Raising a lower bound with T1 and T2 operators, a few at a time: 6 electrons in 5 orbitals of hydrazoic acid with its N1–H bond stretched to 1.15 Å

Hydrazoic acid (HN₃, SMILES N=[N+]=[N-], with its heavy atoms numbered from the left), with its N1–H bond stretched from 1.00 to 1.15 Å. Bond lengths in Å: N1–N2 1.19; N2–N3 1.12. We keep 6 electrons in 5 delocalized RHF/cc-pVDZ orbitals, named by their main parts, and freeze the other 16. Filled in the mean field: 1 = σ(N1–N2), 2 = π(N2–N3) + π(N1–N2), 3 = π(N2–N3) − π(N1–N2). Empty: 4 = π*(N1–N2–N3), 5 = σ*(N1–N2).

Let a_p and b_p remove an up and a down electron from orbital p, and E_pq = a_p†a_q + b_p†b_q. Then H = Σ h_pq E_pq + ½ Σ (pq|rs) (E_pq E_rs − δ_qr E_ps) is defined by these rounded integrals, with h_pq = h_qp and (pq|rs) = (qp|rs) = (rs|pq). Any others are set to zero. That can drop small repulsion integrals, apart from their mean field, which we add to h. With that and the rounding, this H is only a model of the active space. Energies are in millihartree.
h11 = −4118, h22 = −2985, h33 = −2467, h44 = −2431, h55 = −2477, h15 = 79, h23 = 180, h24 = 339, h34 = 182
(11|11) = 890, (11|22) = 544, (11|33) = 463, (11|44) = 532, (11|55) = 802, (22|22) = 519, (22|33) = 420, (22|44) = 514, (22|55) = 517, (33|33) = 453, (33|44) = 441, (33|55) = 480, (44|44) = 535, (44|55) = 524, (55|55) = 808
(12|12) = 54, (13|13) = 27, (14|14) = 29, (15|15) = 178, (23|23) = 117, (24|24) = 122, (25|25) = 24, (34|34) = 129, (35|35) = 22, (45|45) = 35
(11|15) = −33, (11|23) = −104, (11|24) = −113, (11|34) = −85, (22|15) = −65, (22|23) = 20, (22|24) = −84, (22|34) = 13, (33|15) = 44, (33|23) = −23, (33|24) = 31, (33|34) = −26, (44|15) = −56, (44|23) = 25, (44|24) = −58, (44|34) = 21, (55|15) = 24, (55|23) = −116, (55|24) = −80, (55|34) = −116
(12|13) = −31, (12|14) = −25, (12|25) = −14, (12|35) = −15, (12|45) = 40, (13|14) = 2, (13|25) = −5, (13|35) = 20, (13|45) = −23, (14|25) = 25, (14|35) = −9, (14|45) = −18, (15|23) = −58, (15|24) = 88, (15|34) = −63, (23|24) = 9, (23|34) = 115, (24|34) = 15, (25|35) = −13, (25|45) = −11, (35|45) = −15

E₀ is the lowest energy of this finite-basis H for N↑ = 3 up and N↓ = 3 down electrons. Write u_p = a_p†a_p and d_p = b_p†b_p for the occupations. ⟨H⟩ is linear in the moments, the expectation values of normal-ordered products, which make up the reduced density matrices (RDMs). As H is real, we can take the state to be real, so that a product and its adjoint have the same moment. We also average every state over exchanging up and down, so that ⟨d1⟩ = ⟨u1⟩ and so on. Minimizing ⟨H⟩ over all values of the moments that meet a chosen set of necessary conditions is a semidefinite program, and gives a lower bound (the variational 2-RDM method, or bootstrap).

The N-representability conditions that we impose are:
- Sum rules: ⟨(N↑ − 3)X⟩ = ⟨(N↓ − 3)X⟩ = 0, where X is 1, a_p†a_q or b_p†b_q.
- The square O†O has ⟨O†O⟩ ≥ 0 for every real combination O of the operators in a chosen basis, so that their moment matrix ⟨A†B⟩ is positive semidefinite. It has a block for each way of changing N↑ and N↓, up to exchanging them: a†a (with b†b and 1), a†b, aa, ba, a†a†, a†b†, a and a†. Complete blocks give the P (pair), Q (hole pair) and G (particle–hole) conditions.

For a cubic operator O, the three-body terms cancel in the anticommutator {O†, O} = O†O + OO†, which we take as its square. So ⟨{O†, O}⟩ ≥ 0 is one more condition on the same moments (Erdahl). Cubic operators in the basis get blocks of their own, with entries ⟨{A†, B}⟩. The blocks are a†aa (with b†ba) and b†aa, which if complete give the T2 condition, and aaa and baa, which give T1. As in the T2′ condition, block a†aa can also take linear operators L′ and L″, through ⟨(O + L′)†(O + L′) + (O + L″)(O + L″)†⟩ ≥ 0. We still write this as ⟨{O†, O}⟩, counting L′ and L″ among O's terms and marking them, as in a1′ and a1″.

This H is small enough to diagonalize, so we do that first. To make a trial state, we take the main kets of the exact lowest state, and optimize and round their amplitudes. This trial state, which we don't normalize, gives an upper bound. In its kets, pq creates the singlet pair a_p†b_q† + a_q†b_p†, and pp creates a_p†b_p†.
ψ = 1000|11 22 33⟩ − 155|11 22 44⟩ − 79|11 33 44⟩ − 51|22 33 55⟩ − 27|11 24 33⟩ + 25|11 23 44⟩ − 22|15 24 33⟩ + 21|15 22 34⟩ + 14|11 22 34⟩ + 14|12 33 45⟩ − 11|15 22 44⟩ − 10|11 33 55⟩ − 10|22 33 44⟩ − 9|11 22 55⟩ + 9|22 44 55⟩ − 8|11 23 55⟩ − 8|13 22 45⟩ + 7|15 22 33⟩ + 6|33 44 55⟩ − 4|15 23 44⟩ + 4|15 33 44⟩ + 2|24 33 55⟩
Its energy is U ≈ −12022.042, and its correlation energy, counted from its first ket, is 56. The orbitals hold 1.99, 1.98, 1.95, 0.07 and 0.01 electrons. By the gap we mean U minus the lower bound, and by a gain or loss a rise or fall of the lower bound. We also use E₀ to judge our progress and decide when to stop.

We start with every linear and quadratic operator in the basis. The bound is then −12023.686.

At each step we look for single operators or small groups that would rule out the current minimizer, and shortlist them, mainly by cheap estimates that use ψ. We try each candidate by solving again, and keep the one that raises the bound most per operator. Those that we show or work through are picked afterwards: the winner, and a sample that favours large gains and violations. Choices are made before rounding, and ties or very near ties are broken arbitrarily. Gains, losses and computed bounds follow from the rounded gaps, so a very small gain or loss shows as zero. Moments, matrix entries, weights and other diagnostics are each rounded from unrounded values, so they can disagree in the last digits, or show as zero when small. Numbers are computed in floating point unless they are called proved. Proved bounds are rounded outwards, and the windows between them come from the printed numbers, as do percentages. By the minimizer we mean the optimal moments, taken near their analytic centre if they aren't unique.

The dual solution is a certificate: it writes ⟨H⟩ as the bound plus nonnegative terms, such as weighted squares. A term's slack is its value in ψ, so the slacks add up to the gap and show where the bound, or ψ, falls short. In a tight certificate, an operator's square can therefore have a large weight only if the operator nearly annihilates ψ. A certificate's split into squares isn't unique, so squares that we quote in different places can come from different splits. If a square averages to −v at the minimizer, forcing it up to zero should raise the bound by about kv²/2, where k is its stiffness. A new operator often gains more than that, since it allows other squares too. One extra solve gives the stiffness of every square: 1/k = gᵀ(∇²Φ)⁻¹g, where g is the gradient of that average with respect to the independent moments, and Φ = −μ Σ log det is the interior-point solver's barrier, summed over the blocks and scalar inequalities, at the central path's point with μ = gap/200.

Step 1. The gap is 1.644. We try 12 candidates, and show 8.
Terms with most slack, taking at most one from each block: the square of a4†a5 + b4†b5 − 0.79 a1†a4 − 0.79 b1†b4 + … with weight 103 has 0.24; the square of a1†a4† + 0.69 a2†a5† − 0.33 a3†a5† + 0.17 a1†a3† + … with weight 240 has 0.11.
(a) The minimizer has ⟨u5⟩ = 0.0067 (0.0063 in ψ) and ⟨d5a2†a3⟩ = 0.0016 (0.0012 in ψ; coefficient −464 in ⟨H⟩, counting every term with this moment). For A = b2a5a1, B = b3a5a1 and C = b1a5a2,
⟨{A†, A}⟩ = 1 − ⟨u1⟩ − ⟨u2⟩ − ⟨u5⟩ + ⟨u1u5⟩ + ⟨u1d2⟩ + ⟨u2d5⟩ = −0.0002
⟨{A†, B}⟩ = −⟨a2†a3⟩ + ⟨d1a2†a3⟩ + ⟨d5a2†a3⟩ = 0.0004, ⟨{B†, B}⟩ = 1 − ⟨u1⟩ − ⟨u3⟩ − ⟨u5⟩ + ⟨u1u5⟩ + ⟨u1d3⟩ + ⟨u3d5⟩ = −0.0002
⟨{A†, C}⟩ = ⟨a1†b2†b1a2⟩ = 0.0013, ⟨{B†, C}⟩ = ⟨a1†b2†b1a3⟩ = −0.0007, ⟨{C†, C}⟩ = 1 − ⟨u1⟩ − ⟨u2⟩ − ⟨u5⟩ + ⟨u1d2⟩ + ⟨u1d5⟩ + ⟨u2u5⟩ = 0.004
So O = A − 0.8B − 0.4C has ⟨{O†, O}⟩ = −0.0018, against 0.00027 in ψ.
Adding b2a5a1, b3a5a1 and b1a5a2 would give the enlarged matrix the lowest eigenvalue −0.0011, whose eigenvector's square has stiffness 400000, which suggests a gain of 0.24. They gain 0.172, and separately they gain 0.009, 0.017 and 0.000.
(b) The minimizer has ⟨u4d5⟩ = 0.0039 (0.0026 in ψ) and ⟨u5d5⟩ = 0.0038 (0.0029 in ψ). For A = b5†a5a4 and B = b1†a4a1,
⟨{A†, A}⟩ = ⟨u5⟩ + ⟨u4u5⟩ − ⟨u4d5⟩ − ⟨u5d5⟩ = 0.0011
⟨{A†, B}⟩ = ⟨a1†b5†b1a5⟩ = 0.00266, ⟨{B†, B}⟩ = ⟨u1⟩ + ⟨u1u4⟩ − ⟨u1d1⟩ − ⟨u1d4⟩ = 0.0036
So O = A − 0.6B has ⟨{O†, O}⟩ = −0.00080, against 0.000059 in ψ.
Adding b1†a4a1 and b5†a5a4 would give eigenvalue −0.00060 and stiffness 560000, so we expect 0.10. They gain 0.105, though neither helps alone.
(c) The minimizer has ⟨u4d5⟩ = 0.0039 (0.0026 in ψ) and ⟨u1d4⟩ = 0.0332 (0.0324 in ψ). For A = b4†a5a1,
⟨{A†, A}⟩ = ⟨u4⟩ + ⟨u1u5⟩ − ⟨u1d4⟩ − ⟨u4d5⟩ = −0.0009
So O = A has ⟨{O†, O}⟩ = −0.00090, against 0.00039 in ψ.
Adding b4†a5a1 would give eigenvalue −0.00089 and stiffness 310000, so we expect 0.12. It gains 0.110.
Gains from other candidates: b4†a4a1 and b5†a5a1 → 0.073; b5a2a1, b2a5a1 and b3a5a1 → 0.183; b5a3a1, b2a5a1 and b3a5a1 → 0.144; b2a5a1 and b3a5a1 → 0.090; b3a5a1 → 0.017.
We keep b4†a5a1, which takes two electrons from σ(N1–N2) and σ*(N1–N2) and puts one into π*(N1–N2–N3).

Step 2. The gap is 1.534. We try 37 candidates, and show 7.
Slack in each block or other part of the certificate, leaving out any that rounds to zero: a†a 0.79, a†b 0.21, ba 0.07, a†a† 0.21, a†b† 0.17, b†aa 0.08.
(a) The minimizer has ⟨u4d5⟩ = 0.0033 (0.0026 in ψ) and ⟨u1d4⟩ = 0.0330 (0.0324 in ψ). For A = b4†a5a1 and B = b1†a2a1,
⟨{A†, A}⟩ = ⟨u4⟩ + ⟨u1u5⟩ − ⟨u1d4⟩ − ⟨u4d5⟩ = 0
⟨{A†, B}⟩ = −⟨a1†b5†b2a4⟩ = 0.00062, ⟨{B†, B}⟩ = ⟨u1⟩ + ⟨u1u2⟩ − ⟨u1d1⟩ − ⟨u1d2⟩ = 0.0024
So O = A − 0.2B has ⟨{O†, O}⟩ = −0.00015, against 0.00026 in ψ.
Adding b1†a2a1 would give eigenvalue −0.00015 and stiffness 2100000, so we expect 0.024. It gains 0.030.
(b) The minimizer has ⟨u5⟩ = 0.0067 (0.0063 in ψ) and ⟨d5a2†a3⟩ = 0.0016 (0.0012 in ψ; coefficient −464 in ⟨H⟩). For A = b2a5a1, B = b3a5a1 and C = b1a5a2,
⟨{A†, A}⟩ = 1 − ⟨u1⟩ − ⟨u2⟩ − ⟨u5⟩ + ⟨u1u5⟩ + ⟨u1d2⟩ + ⟨u2d5⟩ = 0.0001
⟨{A†, B}⟩ = −⟨a2†a3⟩ + ⟨d1a2†a3⟩ + ⟨d5a2†a3⟩ = 0.0004, ⟨{B†, B}⟩ = 1 − ⟨u1⟩ − ⟨u3⟩ − ⟨u5⟩ + ⟨u1u5⟩ + ⟨u1d3⟩ + ⟨u3d5⟩ = 0.0001
⟨{A†, C}⟩ = ⟨a1†b2†b1a2⟩ = 0.0012, ⟨{B†, C}⟩ = ⟨a1†b2†b1a3⟩ = −0.0007, ⟨{C†, C}⟩ = 1 − ⟨u1⟩ − ⟨u2⟩ − ⟨u5⟩ + ⟨u1d2⟩ + ⟨u1d5⟩ + ⟨u2u5⟩ = 0.004
So O = A − 0.8B − 0.4C has ⟨{O†, O}⟩ = −0.0012, against 0.00027 in ψ.
Adding b2a5a1, b3a5a1 and b1a5a2 would give eigenvalue −0.00070 and stiffness 440000, so we expect 0.11. They gain 0.080, though none of them helps alone.
Gains from other candidates: b1†a2a1 and b1†a3a1 → 0.075; b1†a2a1 and b5†a5a3 → 0.078; b1†a3a1 → 0.032; b5†a5a2 → 0.042; b5†a5a3 → 0.045.
We keep b5†a5a3.

Step 3. The gap is 1.489. We try 39 candidates, and show 5.
The off-diagonal moments that lower the minimizer's energy most, relative to ψ, are ⟨a1†b1†b5a5⟩ = −0.055 (−0.051 in ψ; coefficient 356 in ⟨H⟩), ⟨a2†b2†b4a4⟩ = −0.080 (−0.076 in ψ; coefficient 244 in ⟨H⟩), ⟨a3†b3†b4a4⟩ = −0.1503 (−0.1491 in ψ; coefficient 258 in ⟨H⟩) and ⟨a2†b3†b5a5⟩ = 0.014 (0.008 in ψ; coefficient −52 in ⟨H⟩).
Gains from some candidates: b1†a2a1 → 0.033; b1†a4a1 → 0.004; b1†a4a1 and b5†a5a4 → 0.038; b5†a5a2 → 0.031; b5a2a1, b2a5a1 and b3a5a1 → 0.063.
A larger group can help where its members can't. So when progress is slow, we may also add many of a block's operators at once, and repeatedly drop those that the certificate needs least. Of the groups along the way that are small enough for one step (never over 14) and keep over 15% of the gain that the pruning starts with, we take the one that gains most per operator. Blocks that are hardly violated or lack fewer than four operators are left out. A dash means that the operators added gain too little to be worth pruning, or that pruning left no such group. In block a†aa the pruning starts from only 64 of the missing operators.
block | lowest eigenvalue if complete | missing operators | gain from all | group left by pruning | its gain | per operator
a†aa | −0.0026 | 185 | 1.420 | u1a5, d1a5, b2†b1a4, b3†b5a2, b3†b5a3, d5a5, a5′ | 0.084 | 0.012
b†aa | −0.0013 | 48 | 1.233 | b1†a4a1, b1†a5a1, b1†a4a2, b2†a4a1, b2†a5a2, b2†a5a4, b3†a4a1, b3†a5a1, b3†a5a3, b4†a3a1, b4†a5a3, b4†a5a4, b5†a3a2, b5†a5a4 | 0.580 | 0.041
baa | −0.0012 | 50 | 1.031 | b5a2a1, b2a5a1, b3a5a1, b4a5a1, b2a3a2, b3a3a2, b4a3a2, b4a4a2, b1a5a4 | 0.217 | 0.024
We keep b1†a4a1, b1†a5a1, b1†a4a2, b2†a4a1, b2†a5a2, b2†a5a4, b3†a4a1, b3†a5a1, b3†a5a3, b4†a3a1, b4†a5a3, b4†a5a4, b5†a3a2 and b5†a5a4.

Step 4. The gap is 0.909. We try 30 candidates, and show 8.
Slack by part: a†a 0.41, a†b 0.09, ba 0.06, a†a† 0.07, a†b† 0.11, b†aa 0.17.
Terms with most slack: the square of a1†a5 + b1†b5 + 0.27 a2†a4 + 0.27 b2†b4 + … with weight 704 has 0.18; the square of b1†a5a1 − 0.99 b1†a4a2 − 0.39 b4†a5a4 − 0.34 b2†a4a1 + … with weight 327 has 0.08.
(a) The minimizer has ⟨u1d4⟩ = 0.0328 (0.0324 in ψ) and ⟨u4d5⟩ = 0.00286 (0.00257 in ψ). For A = b4†a5a1, B = b5†a5a2 and C = b5†a5a3,
⟨{A†, A}⟩ = ⟨u4⟩ + ⟨u1u5⟩ − ⟨u1d4⟩ − ⟨u4d5⟩ = 0.000332
⟨{A†, B}⟩ = −⟨a1†b5†b4a2⟩ = 0.00095, ⟨{B†, B}⟩ = ⟨u5⟩ + ⟨u2u5⟩ − ⟨u2d5⟩ − ⟨u5d5⟩ = 0.0038
⟨{A†, C}⟩ = −⟨a1†b5†b4a3⟩ = −0.00085, ⟨{B†, C}⟩ = ⟨u5a2†a3⟩ − ⟨d5a2†a3⟩ = −0.0005, ⟨{C†, C}⟩ = ⟨u5⟩ + ⟨u3u5⟩ − ⟨u3d5⟩ − ⟨u5d5⟩ = 0.0032
So O = A − 0.2B + 0.2C has ⟨{O†, O}⟩ = −0.000068, against 0.000049 in ψ.
Adding b5†a5a2 would give eigenvalue −0.00016 and stiffness 3600000, so we expect 0.046. It gains 0.038.
(b) The minimizer has ⟨u1d4⟩ = 0.0328 (0.0324 in ψ) and ⟨a1†b2†b4a5⟩ = −0.0368 (−0.0347 in ψ; coefficient 352 in ⟨H⟩). For A = b1†a4a3, B = b2†a4a1, C = b3†a4a1 and D = b5†a3a2,
⟨{A†, A}⟩ = ⟨u1⟩ − ⟨u1d3⟩ − ⟨u1d4⟩ + ⟨u3u4⟩ = 0.00151
⟨{A†, B}⟩ = −⟨a1†b1†b3a2⟩ = 0.00037, ⟨{B†, B}⟩ = ⟨u2⟩ + ⟨u1u4⟩ − ⟨u1d2⟩ − ⟨u2d4⟩ = 0.010
⟨{A†, C}⟩ = −⟨a1†b1†b3a3⟩ = −0.00204, ⟨{B†, C}⟩ = ⟨a2†a3⟩ − ⟨d1a2†a3⟩ − ⟨d4a2†a3⟩ = 0.0066, ⟨{C†, C}⟩ = ⟨u3⟩ + ⟨u1u4⟩ − ⟨u1d3⟩ − ⟨u3d4⟩ = 0.028
⟨{A†, D}⟩ = ⟨a1†b2†b4a5⟩ = −0.0368, ⟨{B†, D}⟩ = 0, ⟨{C†, D}⟩ = 0, ⟨{D†, D}⟩ = ⟨u5⟩ + ⟨u2u3⟩ − ⟨u2d5⟩ − ⟨u3d5⟩ = 0.961
So O = A − 0.1B + 0.1C + 0.04D has ⟨{O†, O}⟩ = −0.00013, against 0.00013 in ψ.
Adding b1†a4a3 would give eigenvalue −0.00031 and stiffness 740000, so we expect 0.036. It gains 0.055.
Gains from other candidates: b1†a2a1 → 0.046; b2†a5a1 → 0.015; b3†a3a1 → 0.008; b3†a3a2 → 0.008; b3†a3a2 and b4†a4a3 → 0.051; b4†a2a1 → 0.007.
We keep b1†a4a3. To see why b1†a4a3 and b5†a3a2 go together, note that b1†a4a3|15 24 33⟩ = b5†a3a2|11 22 33⟩ and b1†a4a3|12 33 45⟩ = −b5†a3a2|11 22 33⟩. In ψ, |15 24 33⟩, |12 33 45⟩ and |11 22 33⟩ have amplitudes −22, 14 and 1000, so they cancel in b1†a4a3 + 0.036 b5†a3a2. Its square averages to 0.00029 in ψ, against 0.0015 for b1†a4a3 alone. The new certificate has b1†a4a3 in the square of b1†a5a1 + 0.8 b1†a4a3 − 0.32 b2†a4a1 + 0.03 b3†a5a3 + 0.03 b5†a3a2 + …, with weight 283, and its cross terms with b1†a4a3 supply −15 of the coefficient −92 of ⟨a1†b5†b4a3⟩ in ⟨H⟩.

Step 5. The gap is 0.854. We try 30 candidates, and show 11.
(a) The minimizer has ⟨a3†a4⟩ = 0.0091 (0.0116 in ψ; coefficient 728 in ⟨H⟩). For A = b2†a5a1, B = b4†a5a1 and C = b3†a5a1,
⟨{A†, A}⟩ = ⟨u2⟩ + ⟨u1u5⟩ − ⟨u1d2⟩ − ⟨u2d5⟩ = 0.00029
⟨{A†, B}⟩ = ⟨a2†a4⟩ − ⟨d1a2†a4⟩ − ⟨d5a2†a4⟩ = −0.000186, ⟨{B†, B}⟩ = ⟨u4⟩ + ⟨u1u5⟩ − ⟨u1d4⟩ − ⟨u4d5⟩ = 0.00039
⟨{A†, C}⟩ = ⟨a2†a3⟩ − ⟨d1a2†a3⟩ − ⟨d5a2†a3⟩ = −0.000212, ⟨{B†, C}⟩ = ⟨a3†a4⟩ − ⟨d1a3†a4⟩ − ⟨d5a3†a4⟩ = −0.00027, ⟨{C†, C}⟩ = ⟨u3⟩ + ⟨u1u5⟩ − ⟨u1d3⟩ − ⟨u3d5⟩ = 0.00054
So O = A + 0.9B + 0.8C has ⟨{O†, O}⟩ = −0.00011, against 0.00084 in ψ.
Adding b2†a5a1 would give eigenvalue −0.00015 and stiffness 630000, so we expect 0.007. It gains 0.014.
(b) The minimizer has ⟨u1d4⟩ = 0.0329 (0.0324 in ψ). For A = b1†a4a3, B = b1†a4a2, C = b5†a4a2 and D = b5†a3a2,
⟨{A†, A}⟩ = ⟨u1⟩ − ⟨u1d3⟩ − ⟨u1d4⟩ + ⟨u3u4⟩ = 0.001659
⟨{A†, B}⟩ = −⟨d1a2†a3⟩ + ⟨u4a2†a3⟩ = 0.000765, ⟨{B†, B}⟩ = ⟨u1⟩ − ⟨u1d2⟩ − ⟨u1d4⟩ + ⟨u2u4⟩ = 0.001067
⟨{A†, C}⟩ = −⟨a1†b2†b3a5⟩ = −0.00101, ⟨{B†, C}⟩ = ⟨a1†a5⟩ − ⟨d2a1†a5⟩ − ⟨d4a1†a5⟩ = −0.00210, ⟨{C†, C}⟩ = ⟨u5⟩ + ⟨u2u4⟩ − ⟨u2d5⟩ − ⟨u4d5⟩ = 0.0250
⟨{A†, D}⟩ = ⟨a1†b2†b4a5⟩ = −0.03683, ⟨{B†, D}⟩ = −⟨a1†b3†b4a5⟩ = −0.02574, ⟨{C†, D}⟩ = ⟨u2a3†a4⟩ − ⟨d5a3†a4⟩ = 0.0090, ⟨{D†, D}⟩ = ⟨u5⟩ + ⟨u2u3⟩ − ⟨u2d5⟩ − ⟨u3d5⟩ = 0.961
So O = A + 0.98B + 0.1C + 0.06D has ⟨{O†, O}⟩ = −0.000059, against 0.00032 in ψ.
Adding b5†a4a2 would give eigenvalue −0.00014 and stiffness 4600000, so we expect 0.045. It gains 0.071.
Gains from other candidates: b2†a5a3 → 0.040; b3†a5a2 → 0.035; b3†a4a3, b4†a3a2 and b4†a4a3 → 0.056; b3†a5a4 → 0.026; b3†a5a4, b5†a4a2 and b5†a4a3 → 0.143; b5†a2a1 → 0.026; b5†a3a1 → 0.010; b5†a4a1 → 0.018; b5†a4a2 and b5†a4a3 → 0.119.
We keep b5†a4a2. The new certificate has b5†a4a2 in the square of b1†a4a2 + 0.48 b2†a5a2 + 0.43 b2†a4a1 + 0.08 b5†a4a2 + …, with weight 426, and its cross terms with b5†a4a2 supply 67 of the coefficient 316 of ⟨a1†a5⟩ in ⟨H⟩.

Step 6. The gap is 0.783. We try 31 candidates.
As a check, we then solve for each operator not yet in block b†aa, with these gains: b1†a2a1 → 0.025; b1†a3a1 → 0.005; b1†a3a2 → 0.025; b1†a5a2 → 0.043; b1†a5a3 → 0.012; b1†a5a4 → 0.001; b2†a2a1 → 0.017; b2†a3a1 → 0.012; b2†a5a1 → 0.006; b2†a3a2 → 0.001; b2†a4a2 → 0.008; b2†a4a3 → 0.001; b2†a5a3 → 0.048; b3†a2a1 → 0.003; b3†a3a1 → 0.028; b3†a3a2 → 0.005; b3†a4a2 → 0.000; b3†a5a2 → 0.037; b3†a4a3 → 0.026; b3†a5a4 → 0.034; b4†a2a1 → 0.027; b4†a4a1 → 0.044; b4†a3a2 → 0.000; b4†a4a2 → 0.009; b4†a5a2 → 0.004; b4†a4a3 → 0.023; b5†a2a1 → 0.030; b5†a3a1 → 0.010; b5†a4a1 → 0.016; b5†a5a1 → 0.012; b5†a5a2 → 0.026; b5†a4a3 → 0.048.
The best of these is also the best of our candidates. We keep b2†a5a3. The new certificate has b2†a5a3 in the square of b1†a4a3 + 0.6 b1†a5a1 + 0.5 b2†a5a2 − 0.15 b2†a5a3 + …, with weight 315, and its cross terms with b2†a5a3 supply 92 of the coefficient 160 of ⟨a1†b5†b4a2⟩ in ⟨H⟩.

Step 7. The gap is 0.735. We try 30 candidates, and show 6.
add | lowest eigenvector of the enlarged matrix | eigenvalue −v | eigenvector's square in ψ | k | kv²/2 | gain
b2†a4a2 | 0.5 b5†a5a4 − 0.5 b4†a5a1 − 0.5 b1†a4a1 − 0.2 b2†a4a2 + … | −0.000026 | 0.00011 | 10000000 | 0.003 | 0.008
b3†a5a2 | 0.5 b3†a5a2 + 0.4 b3†a4a1 − 0.4 b2†a4a1 − 0.3 b2†a5a2 + … | −0.00021 | 0.00010 | 1800000 | 0.040 | 0.071
b4†a2a1 | 0.7 b2†a4a1 + 0.5 b2†a5a2 + 0.4 b1†a4a2 − 0.03 b4†a2a1 + … | −0.00016 | 0.00010 | 3700000 | 0.047 | 0.079
b4†a4a1 | 0.4 b1†a4a3 − 0.4 b2†a4a1 + 0.4 b1†a5a1 − 0.4 b4†a4a1 + … | −0.00026 | 0.00023 | 480000 | 0.016 | 0.040
b4†a4a1, b4†a5a2 | 0.6 b4†a4a1 + 0.4 b1†a4a2 + 0.4 b4†a5a2 + 0.3 b2†a4a1 + … | −0.00055 | 0.00012 | 320000 | 0.048 | 0.108
b4†a4a2 | 0.7 b4†a5a1 + 0.5 b3†a5a1 + 0.2 b1†a4a1 + 0.1 b4†a4a2 + … | −0.000038 | 0.00016 | 8200000 | 0.006 | 0.009
We keep b4†a2a1.

Step 8. The gap is 0.656. We try 31 candidates, and show 10.
Slack by part: a†a 0.29, a†b 0.04, ba 0.05, a†a† 0.03, a†b† 0.06, b†aa 0.19.
Terms with most slack: the square of a1†a5 + b1†b5 + 0.28 a2†a4 + 0.28 b2†b4 + … with weight 700 has 0.17; the square of b1†a4a2 + 0.64 b2†a4a1 − 0.56 b1†a5a1 + 0.44 b2†a5a2 + … with weight 545 has 0.10; the square of b5a5 + 0.17 b4a4 − 0.07 b4a3 − 0.07 b3a4 + … with weight 196 has 0.041.
add | eigenvector | −v | in ψ | k | kv²/2 | gain
b1†a2a1 | 0.8 b4†a5a1 + 0.5 b3†a5a1 − 0.2 b1†a2a1 + 0.2 b5†a5a3 + … | −0.00010 | 0.00010 | 3300000 | 0.017 | 0.012
b1†a5a2 | 0.7 b5†a5a4 − 0.6 b1†a4a1 − 0.3 b4†a5a1 − 0.1 b1†a5a2 + … | −0.000093 | 0.000071 | 5300000 | 0.023 | 0.031
b3†a3a1 | 0.7 b1†a4a3 + 0.4 b1†a5a1 + 0.4 b3†a4a1 + 0.3 b3†a3a1 + … | −0.00012 | 0.00010 | 2100000 | 0.015 | 0.028
b3†a5a4 | 0.7 b4†a5a4 − 0.4 b2†a4a1 − 0.3 b4†a5a3 + 0.04 b3†a5a4 + … | −0.00018 | 0.00019 | 860000 | 0.014 | 0.043
b3†a5a4, b4†a4a1, b4†a5a2 | 0.6 b4†a4a1 − 0.4 b1†a4a3 + 0.4 b4†a5a2 + 0.3 b1†a4a2 + … | −0.00056 | 0.000071 | 270000 | 0.042 | 0.073
b3†a5a4, b5†a4a3 | 0.7 b4†a5a4 + 0.4 b3†a4a1 − 0.3 b4†a5a3 − 0.3 b3†a5a3 + … | −0.00035 | 0.00027 | 380000 | 0.023 | 0.071
b4†a4a1 | 0.5 b1†a4a3 + 0.4 b3†a4a1 − 0.4 b4†a4a1 + 0.4 b1†a5a1 + … | −0.00025 | 0.00022 | 450000 | 0.014 | 0.030
b4†a4a1, b4†a5a2 | 0.6 b4†a4a1 − 0.4 b1†a4a3 + 0.4 b1†a4a2 + 0.3 b4†a5a2 + … | −0.00051 | 0.00012 | 280000 | 0.036 | 0.056
b4†a4a3 | 0.8 b5†a5a4 − 0.5 b1†a4a1 − 0.2 b4†a4a3 − 0.1 b4†a5a1 + … | −0.000067 | 0.000093 | 3800000 | 0.009 | 0.016
b5†a4a1 | 0.8 b4†a5a1 + 0.6 b3†a5a1 + 0.2 b5†a5a4 + 0.06 b5†a4a1 + … | −0.000091 | 0.00022 | 3200000 | 0.013 | 0.012
We keep b3†a5a4.

Step 9. The gap is 0.613. We try 30 candidates, and show 7.
(a) The minimizer has ⟨u5d5⟩ = 0.0033 (0.0029 in ψ) and ⟨u1d4⟩ = 0.03273 (0.03238 in ψ). For A = b5†a5a4, B = b1†a4a1 and C = b1†a5a2,
⟨{A†, A}⟩ = ⟨u5⟩ + ⟨u4u5⟩ − ⟨u4d5⟩ − ⟨u5d5⟩ = 0.00191
⟨{A†, B}⟩ = ⟨a1†b5†b1a5⟩ = 0.002834, ⟨{B†, B}⟩ = ⟨u1⟩ + ⟨u1u4⟩ − ⟨u1d1⟩ − ⟨u1d4⟩ = 0.00422
⟨{A†, C}⟩ = −⟨a1†b4†b2a5⟩ = −0.00175, ⟨{B†, C}⟩ = ⟨a1†a4†a5a2⟩ = −0.00393, ⟨{C†, C}⟩ = ⟨u1⟩ − ⟨u1d2⟩ − ⟨u1d5⟩ + ⟨u2u5⟩ = 0.010
So O = A − 0.8B − 0.1C has ⟨{O†, O}⟩ = −0.00010, against 0.000040 in ψ.
Adding b1†a5a2 would give eigenvalue −0.000079 and stiffness 5500000, so we expect 0.017. It gains 0.030.
(b) The minimizer has ⟨a3†a4⟩ = 0.0112 (0.0116 in ψ; coefficient 728 in ⟨H⟩) and ⟨u1d4⟩ = 0.03273 (0.03238 in ψ). For A = b4†a5a1, B = b3†a5a1, C = b1†a2a1 and D = b5†a5a3,
⟨{A†, A}⟩ = ⟨u4⟩ + ⟨u1u5⟩ − ⟨u1d4⟩ − ⟨u4d5⟩ = 0.000374
⟨{A†, B}⟩ = ⟨a3†a4⟩ − ⟨d1a3†a4⟩ − ⟨d5a3†a4⟩ = −0.000217, ⟨{B†, B}⟩ = ⟨u3⟩ + ⟨u1u5⟩ − ⟨u1d3⟩ − ⟨u3d5⟩ = 0.00044
⟨{A†, C}⟩ = −⟨a1†b5†b2a4⟩ = 0.00054, ⟨{B†, C}⟩ = −⟨a1†b5†b2a3⟩ = 0.00005, ⟨{C†, C}⟩ = ⟨u1⟩ + ⟨u1u2⟩ − ⟨u1d1⟩ − ⟨u1d2⟩ = 0.00214
⟨{A†, D}⟩ = −⟨a1†b5†b4a3⟩ = −0.00081, ⟨{B†, D}⟩ = −⟨a1†b5†b3a3⟩ = −0.00005, ⟨{C†, D}⟩ = 0, ⟨{D†, D}⟩ = ⟨u5⟩ + ⟨u3u5⟩ − ⟨u3d5⟩ − ⟨u5d5⟩ = 0.00327
So O = A + 0.5B − 0.3C + 0.3D has ⟨{O†, O}⟩ = −0.000086, against 0.00014 in ψ.
Adding b1†a2a1 would give eigenvalue −0.000082 and stiffness 1700000, so we expect 0.006. It gains 0.003.
Gains from other candidates: b1†a3a2 → 0.026; b1†a3a2, b2†a3a1 and b3†a3a1 → 0.073; b2†a2a1 → 0.005; b4†a4a1 and b4†a5a2 → 0.030; b5†a4a1 → 0.005.
We keep b1†a5a2. Since b1†a5a2 puts an electron into the nearly full σ(N1–N2), and its adjoint puts an electron into the nearly full orbital 2, both nearly annihilate ψ, and its square averages to only 0.010 there. The new certificate has b1†a5a2 in the square of b5†a5a4 − 0.74 b1†a4a1 − 0.08 b1†a5a2 + 0.04 b5†a5a3 + …, with weight 452, and its cross terms with b1†a5a2 supply 71 of the coefficient 352 of ⟨a1†b4†b2a5⟩ in ⟨H⟩.

Step 10. The gap is 0.583. We try 31 candidates, and show 7.
add | eigenvector | −v | in ψ | k | kv²/2 | gain
b1†a3a2 | 0.7 b1†a4a3 − 0.6 b1†a4a2 + 0.2 b3†a4a1 − 0.2 b1†a3a2 + … | −0.000074 | 0.00011 | 3300000 | 0.009 | 0.019
b1†a3a2, b2†a3a1, b3†a3a1 | 0.5 b1†a4a3 + 0.4 b3†a3a1 + 0.4 b1†a5a1 − 0.3 b1†a4a2 + … | −0.00032 | 0.000045 | 600000 | 0.031 | 0.068
b2†a5a1 | 0.8 b2†a5a1 + 0.5 b4†a5a1 + 0.2 b3†a5a1 − 0.2 b5†a5a4 + … | −0.00014 | 0.00016 | 450000 | 0.004 | 0.007
b2†a4a2 | 0.7 b3†a5a1 + 0.6 b4†a5a1 + 0.3 b1†a4a1 + 0.1 b2†a4a2 + … | −0.000011 | 0.00019 | 1700000 | <0.001 | 0.000
b4†a4a3 | 0.7 b5†a5a4 − 0.6 b1†a4a1 − 0.2 b3†a5a1 − 0.1 b4†a4a3 + … | −0.000032 | 0.000053 | 6800000 | 0.003 | 0.008
b5†a4a3 | 0.6 b4†a5a4 + 0.5 b3†a4a1 − 0.4 b3†a5a3 − 0.1 b5†a4a3 + … | −0.00011 | 0.00011 | 1200000 | 0.007 | 0.026
b5a4a1, b1a5a4 | 0.8 b1a5a4 + 0.6 b5a4a1 | −0.000035 | 0.000026 | 1100000 | 0.001 | 0.000
We keep b5†a4a3. Since b5†a4a3 takes an electron from the nearly empty π*(N1–N2–N3), and its adjoint takes an electron from the nearly empty σ*(N1–N2), both nearly annihilate ψ, and its square averages to only 0.0080 there.

Step 11. The gap is 0.557. We try 31 candidates, and show 9.
add | eigenvector | −v | in ψ | k | kv²/2 | gain
b1†a2a1, b1†a5a3 | 0.7 b4†a5a1 + 0.4 b3†a5a1 + 0.3 b5†a5a3 − 0.3 b1†a2a1 + … | −0.00019 | 0.00010 | 1200000 | 0.022 | 0.021
b1†a2a1, b2†a5a1 | 0.7 b2†a5a1 + 0.6 b4†a5a1 + 0.3 b3†a5a1 − 0.2 b1†a2a1 + … | −0.00025 | 0.00012 | 430000 | 0.013 | 0.019
b1†a3a2, b2†a3a1, b3†a3a1 | 0.5 b1†a4a3 + 0.4 b3†a3a1 + 0.4 b1†a5a1 − 0.3 b4†a5a4 + … | −0.00034 | 0.000028 | 580000 | 0.034 | 0.065
b2†a5a1 | 0.8 b2†a5a1 + 0.5 b4†a5a1 + 0.2 b3†a5a1 − 0.2 b5†a5a4 + … | −0.00015 | 0.00016 | 450000 | 0.005 | 0.008
b3†a2a1 | 0.5 b3†a5a3 − 0.5 b4†a5a4 − 0.4 b3†a4a1 + 0.03 b3†a2a1 + … | −0.000017 | 0.000040 | 12000000 | 0.002 | 0.005
b3†a5a2 | 0.6 b1†a5a1 − 0.5 b3†a5a2 − 0.4 b3†a4a1 + 0.4 b3†a5a3 + … | −0.00011 | 0.000045 | 1500000 | 0.009 | 0.015
b5†a2a1 | 0.7 b3†a5a1 + 0.6 b4†a5a1 + 0.4 b5†a5a4 + 0.007 b5†a2a1 + … | −0.000031 | 0.00018 | 2800000 | 0.001 | 0.005
b5†a5a2 | 0.7 b4†a5a1 + 0.6 b3†a5a1 + 0.2 b1†a4a1 − 0.2 b5†a5a2 + … | −0.00012 | 0.000094 | 2100000 | 0.015 | 0.011
b5a4a1, b1a5a4 | 0.8 b1a5a4 + 0.6 b5a4a1 | −0.000027 | 0.000026 | 1200000 | <0.001 | 0.000
We keep b1†a3a2, b2†a3a1 and b3†a3a1. The new certificate has b2†a3a1 in the square of b4†a5a4 + 0.92 b1†a4a2 − 0.3 b1†a4a3 + 0.19 b2†a3a1 − 0.17 b2†a4a1 + …, with weight 330, and its cross terms with b2†a3a1 supply 21 of the coefficient 52 of ⟨d2a3†a4⟩ in ⟨H⟩.

Step 12. The gap is 0.492. We try 22 candidates, and show 9.
(a) The minimizer has ⟨u5d5⟩ = 0.00317 (0.00291 in ψ) and ⟨u1d4⟩ = 0.03261 (0.03238 in ψ). For A = b5†a5a4, B = b1†a4a1, C = b3†a4a3 and D = b1†a5a2,
⟨{A†, A}⟩ = ⟨u5⟩ + ⟨u4u5⟩ − ⟨u4d5⟩ − ⟨u5d5⟩ = 0.001932
⟨{A†, B}⟩ = ⟨a1†b5†b1a5⟩ = 0.002828, ⟨{B†, B}⟩ = ⟨u1⟩ + ⟨u1u4⟩ − ⟨u1d1⟩ − ⟨u1d4⟩ = 0.004279
⟨{A†, C}⟩ = ⟨a3†b5†b3a5⟩ = −0.000509, ⟨{B†, C}⟩ = −⟨a1†b3†b1a3⟩ = −0.000354, ⟨{C†, C}⟩ = ⟨u3⟩ + ⟨u3u4⟩ − ⟨u3d3⟩ − ⟨u3d4⟩ = 0.00087
⟨{A†, D}⟩ = −⟨a1†b4†b2a5⟩ = −0.00192, ⟨{B†, D}⟩ = ⟨a1†a4†a5a2⟩ = −0.00378, ⟨{C†, D}⟩ = 0, ⟨{D†, D}⟩ = ⟨u1⟩ − ⟨u1d2⟩ − ⟨u1d5⟩ + ⟨u2u5⟩ = 0.0101
So O = A − 0.7B + 0.3C − 0.1D has ⟨{O†, O}⟩ = −0.000053, against 0.00011 in ψ.
Adding b3†a4a3 would give eigenvalue −0.000059 and stiffness 1300000, so we expect 0.002. It gains 0.005.
(b) The minimizer has ⟨d5a2†a4⟩ = −0.00008 (−0.00033 in ψ; coefficient −320 in ⟨H⟩). For A = b2†a5a1, B = b4†a5a1 and C = b5†a5a4,
⟨{A†, A}⟩ = ⟨u2⟩ + ⟨u1u5⟩ − ⟨u1d2⟩ − ⟨u2d5⟩ = 0.00012
⟨{A†, B}⟩ = ⟨a2†a4⟩ − ⟨d1a2†a4⟩ − ⟨d5a2†a4⟩ = −0.00023, ⟨{B†, B}⟩ = ⟨u4⟩ + ⟨u1u5⟩ − ⟨u1d4⟩ − ⟨u4d5⟩ = 0.00032
⟨{A†, C}⟩ = −⟨a1†b5†b2a4⟩ = 0.00054, ⟨{B†, C}⟩ = −⟨a1†b5†b4a4⟩ = 0.00016, ⟨{C†, C}⟩ = ⟨u5⟩ + ⟨u4u5⟩ − ⟨u4d5⟩ − ⟨u5d5⟩ = 0.0019
So O = A + 0.6B − 0.3C has ⟨{O†, O}⟩ = −0.00025, against 0.00022 in ψ.
Adding b2†a5a1 would give eigenvalue −0.00020 and stiffness 740000, so we expect 0.015. It gains 0.019.
Gains from other candidates: b3†a2a1 → 0.005; b3†a5a2 → 0.014; b4†a5a2 → 0.010; b5†a2a1 → 0.004; b5†a4a1 → 0.001; b5†a5a1 → 0.011; b5a4a1 and b1a5a4 → 0.000.
We keep b2†a5a1. The new certificate has b2†a5a1 in the square of b2†a5a1 + 0.54 b4†a5a1 − 0.23 b3†a5a1 − 0.18 b5†a5a4 + …, with weight 118, and its cross terms with b2†a5a1 supply −128 of the coefficient −452 of ⟨d1a2†a4⟩ in ⟨H⟩.

Step 13. The gap is 0.473. We try 24 candidates, and show 10.
Terms with most slack: the square of a1†a5 + b1†b5 + 0.27 a2†a4 + 0.27 b2†b4 + … with weight 703 has 0.17; the square of b1†a4a2 + 0.65 b2†a4a1 − 0.62 b1†a5a1 + 0.47 b2†a5a2 + … with weight 504 has 0.07.
add | eigenvector | −v | in ψ | k | kv²/2 | gain
b1†a2a1, b1†a5a3 | 0.8 b4†a5a1 + 0.3 b3†a5a1 − 0.3 b1†a2a1 + 0.3 b5†a5a3 + … | −0.00015 | 0.00010 | 1800000 | 0.020 | 0.020
b1†a3a1 | 0.7 b5†a5a4 − 0.4 b2†a5a1 + 0.4 b3†a5a1 − 0.2 b1†a3a1 + … | −0.000020 | 0.000059 | 7300000 | 0.001 | 0.004
b2†a2a1, b5†a5a1 | 0.7 b5†a5a1 − 0.4 b2†a2a1 − 0.4 b3†a3a1 + 0.2 b4†a5a4 + … | −0.00022 | 0.000007 | 410000 | 0.010 | 0.021
b3†a5a2 | 0.6 b1†a5a1 − 0.6 b3†a5a2 − 0.3 b3†a4a1 − 0.2 b2†a5a3 + … | −0.00015 | 0.000036 | 1600000 | 0.018 | 0.023
b3†a4a3 | 0.8 b5†a5a4 − 0.5 b1†a4a1 + 0.3 b3†a4a3 − 0.2 b3†a5a1 + … | −0.000076 | 0.000061 | 1100000 | 0.003 | 0.006
b4†a5a2 | 0.7 b1†a5a1 + 0.6 b2†a5a2 + 0.3 b1†a4a2 + 0.09 b4†a5a2 + … | −0.000019 | 0.000048 | 14000000 | 0.003 | 0.006
b5†a3a1 | 0.8 b2†a5a1 − 0.5 b3†a5a1 − 0.2 b1†a4a1 + 0.008 b5†a3a1 + … | −0.000038 | 0.000032 | 3900000 | 0.003 | 0.005
b5†a4a1 | 0.8 b4†a5a1 + 0.4 b3†a5a1 + 0.4 b2†a5a1 + 0.04 b5†a4a1 + … | −0.000028 | 0.00019 | 3500000 | 0.001 | 0.003
b5†a5a1 | 0.6 b5†a5a1 + 0.5 b4†a5a4 − 0.4 b3†a3a1 − 0.2 b4†a5a3 + … | −0.00013 | 0.000071 | 530000 | 0.004 | 0.010
b5†a5a2 | 0.8 b4†a5a1 + 0.4 b2†a5a1 + 0.3 b3†a5a1 − 0.2 b5†a5a2 + … | −0.00011 | 0.000068 | 3200000 | 0.019 | 0.012
We keep b3†a5a2.

Step 14. The gap is 0.450. We try 26 candidates, and show 8.
add | eigenvector | −v | in ψ | k | kv²/2 | gain
b1†a2a1, b1†a3a1, b1†a5a3 | 0.7 b4†a5a1 + 0.4 b1†a4a1 − 0.3 b1†a2a1 + 0.3 b3†a5a1 + … | −0.00018 | 0.000088 | 1300000 | 0.021 | 0.024
b2†a3a2 | 0.7 b4†a5a1 + 0.7 b3†a5a1 + 0.2 b5†a5a3 + 0.05 b2†a3a2 + … | −0.0000068 | 0.00022 | 2400000 | <0.001 | 0.000
b2†a4a2 | 0.7 b3†a5a1 + 0.6 b4†a5a1 + 0.3 b1†a4a1 + 0.2 b2†a4a2 + … | −0.000016 | 0.00019 | 2400000 | <0.001 | 0.001
b4†a4a1, b4†a5a2, b5†a5a1 | 0.6 b5†a5a1 − 0.4 b4†a5a2 − 0.4 b4†a4a1 − 0.3 b1†a5a1 + … | −0.00034 | 0.000014 | 490000 | 0.028 | 0.046
b4†a5a2 | 0.6 b2†a5a2 + 0.5 b1†a5a1 + 0.3 b2†a4a1 + 0.1 b4†a5a2 + … | −0.000026 | 0.000033 | 10000000 | 0.003 | 0.005
b4†a5a2, b5†a5a1 | 0.7 b5†a5a1 + 0.4 b4†a5a4 − 0.3 b3†a3a1 + 0.2 b3†a4a1 + … | −0.00023 | 0.000009 | 510000 | 0.013 | 0.020
b5†a5a1 | 0.6 b5†a5a1 + 0.5 b4†a5a4 + 0.4 b3†a4a1 − 0.3 b3†a3a1 + … | −0.00015 | 0.000051 | 690000 | 0.008 | 0.014
b5†a5a2 | 0.7 b4†a5a1 + 0.4 b3†a5a1 + 0.4 b2†a5a1 − 0.2 b5†a5a2 + … | −0.00011 | 0.000085 | 3400000 | 0.021 | 0.014
We keep b4†a4a1, b4†a5a2 and b5†a5a1. The new certificate has b4†a5a2 in the square of b4†a4a1 + 0.97 b4†a5a2 − 0.92 b5†a5a1 − 0.66 b4†a5a3 + …, with weight 72, and its cross terms with b4†a5a2 supply 92 of the coefficient 100 of ⟨d4a2†a3⟩ in ⟨H⟩.

Step 15. The gap is 0.404. We try 22 candidates, and show 8.
add | eigenvector | −v | in ψ | k | kv²/2 | gain
b1†a2a1 | 0.8 b4†a5a1 + 0.4 b3†a5a1 + 0.3 b2†a5a1 − 0.2 b1†a2a1 + … | −0.000092 | 0.00010 | 5300000 | 0.022 | 0.012
b1†a5a4 | 0.6 b4†a5a1 + 0.6 b3†a5a1 + 0.4 b1†a4a1 − 0.004 b1†a5a4 + … | −0.000011 | 0.00016 | 4700000 | <0.001 | 0.001
b2†a2a1 | 0.7 b2†a2a1 + 0.3 b3†a5a2 + 0.3 b2†a5a2 + 0.2 b3†a5a3 + … | −0.00012 | 0.000022 | 1600000 | 0.012 | 0.023
b2†a4a2 | 0.6 b4†a5a1 + 0.6 b3†a5a1 + 0.3 b1†a4a1 + 0.1 b2†a4a2 + … | −0.000011 | 0.00018 | 4600000 | <0.001 | 0.001
b3†a4a3 | 0.6 b4†a5a1 + 0.6 b3†a5a1 − 0.4 b5†a5a4 − 0.1 b3†a4a3 + … | −0.000014 | 0.00015 | 6300000 | 0.001 | 0.001
b4†a4a2 | 0.8 b4†a5a1 + 0.5 b3†a5a1 + 0.2 b2†a5a1 + 0.1 b4†a4a2 + … | −0.000035 | 0.00018 | 5900000 | 0.004 | 0.003
b5†a2a1 | 0.6 b3†a5a1 − 0.5 b2†a5a1 + 0.4 b4†a5a1 + 0.006 b5†a2a1 + … | −0.000024 | 0.000083 | 6100000 | 0.002 | 0.007
b5†a5a2 | 0.8 b4†a5a1 + 0.4 b3†a5a1 + 0.3 b2†a5a1 − 0.2 b5†a5a2 + … | −0.00010 | 0.000084 | 5400000 | 0.027 | 0.014
We keep b2†a2a1. The new certificate has b2†a2a1 in the square of b4†a5a4 + 0.98 b2†a2a1 + 0.73 b1†a4a2 − 0.73 b1†a4a3 + …, with weight 114.

Step 16. The gap is 0.381. We try 23 candidates, and show 5.
Slack by part: a†a 0.182, a†b 0.008, ba 0.019, a†a† 0.012, a†b† 0.044, b†aa 0.116.
Gains from some candidates: b1†a2a1 → 0.009; b3†a2a1 → 0.012; b5†a3a1 → 0.007; b5†a5a2 → 0.014; b5a4a1, b5a5a2 and b1a5a4 → 0.003.
We again add many operators at once and prune them. In block a†aa the pruning starts from only 64 of the missing operators.
block | lowest eigenvalue if complete | missing operators | gain from all | group left by pruning | its gain | per operator
a†aa | −0.00043 | 185 | 0.312 | – | – | –
b†aa | −0.00027 | 18 | 0.125 | b3†a4a2, b4†a3a2, b4†a4a3, b5†a3a1 | 0.046 | 0.012
baa | −0.00017 | 50 | 0.121 | b2a2a1, b3a3a1, b4a4a1, b5a5a1, b4a5a2, b3a5a3, b4a5a3, b2a5a4 | 0.045 | 0.0056
We keep b5†a5a2.

Step 17. The gap is 0.367. We try 18 candidates, and show 5.
Gains from some candidates: b3†a2a1 → 0.010; b3†a4a3 → 0.001; b5†a2a1 → 0.009; b5†a3a1 → 0.008; b5a3a1, b5a4a1 and b1a5a4 → 0.000.
We again add many operators at once and prune them. In block a†aa the pruning starts from only 64 of the missing operators.
block | lowest eigenvalue if complete | missing operators | gain from all | group left by pruning | its gain | per operator
a†aa | −0.00036 | 185 | 0.298 | – | – | –
b†aa | −0.00020 | 17 | 0.111 | b1†a2a1, b1†a3a1, b1†a5a3, b2†a4a2, b3†a4a2, b4†a3a2, b4†a4a3, b5†a2a1, b5†a3a1 | 0.089 | 0.010
baa | −0.00013 | 50 | 0.107 | b2a2a1, b3a3a1, b4a4a1, b5a5a1, b4a5a2, b3a5a3, b4a5a3 | 0.034 | 0.0049
We keep b1†a2a1, b1†a3a1, b1†a5a3, b2†a4a2, b3†a4a2, b4†a3a2, b4†a4a3, b5†a2a1 and b5†a3a1.

At steps 2 and 11 we also tried adding many operators at once and pruning them, but got no better small group. With 42 operators added, the bound is −12022.320 and the gap is 0.278. We stop here to keep the program small.

To judge what completing one block would gain, we can add up kv²/2 over the negative eigenvectors that it would have at the last minimizer:
block | lowest eigenvalue | Σ kv²/2 | gain
a†aa | −0.00024 | 0.19 | 0.209
b†aa | −0.000026 | 0.008 | 0.022
aaa | 0 | 0 | 0.000
baa | −0.000056 | 0.022 | 0.029
Completing every cubic block would leave a gap of 0.069.

The sum-of-squares certificate for the conditions that we chose, rounded to rational numbers and verified in exact arithmetic, proves E₀ ≥ −12022.321. These are some of its main squares:
weight | operator | slack
491 | b1†a4a3 − 0.51 b3†a5a2 + 0.34 b5†a5a1 − 0.32 b4†a4a1 + … | 0.015
439 | b5†a5a4 − 0.84 b1†a4a1 − 0.41 b3†a5a1 − 0.37 b2†a4a2 + … | 0.002
346 | b3†a4a2 + 0.61 b4†a5a1 − 0.6 b2†a4a2 + 0.55 b3†a5a1 + … | 0.006
297 | b4†a5a4 − 0.69 b2†a4a1 − 0.45 b2†a5a2 − 0.32 b3†a5a2 + … | 0.007
212 | b1†a4a2 + 0.81 b2†a2a1 − 0.7 b5†a5a1 − 0.66 b3†a4a1 + … | 0.016
25 | b3†a5a3 − 0.95 b3†a4a1 − 0.9 b3†a5a2 − 0.86 b4†a4a1 + … | 0.001

With the trial state, we have proved −12022.321 ≤ E₀ ≤ −12022.041, a window of 0.280, or 0.50% of ψ's correlation energy. Our earlier diagonalization gave E₀ ≈ −12022.081, so the lower bound is off by 0.240 and the upper by 0.040.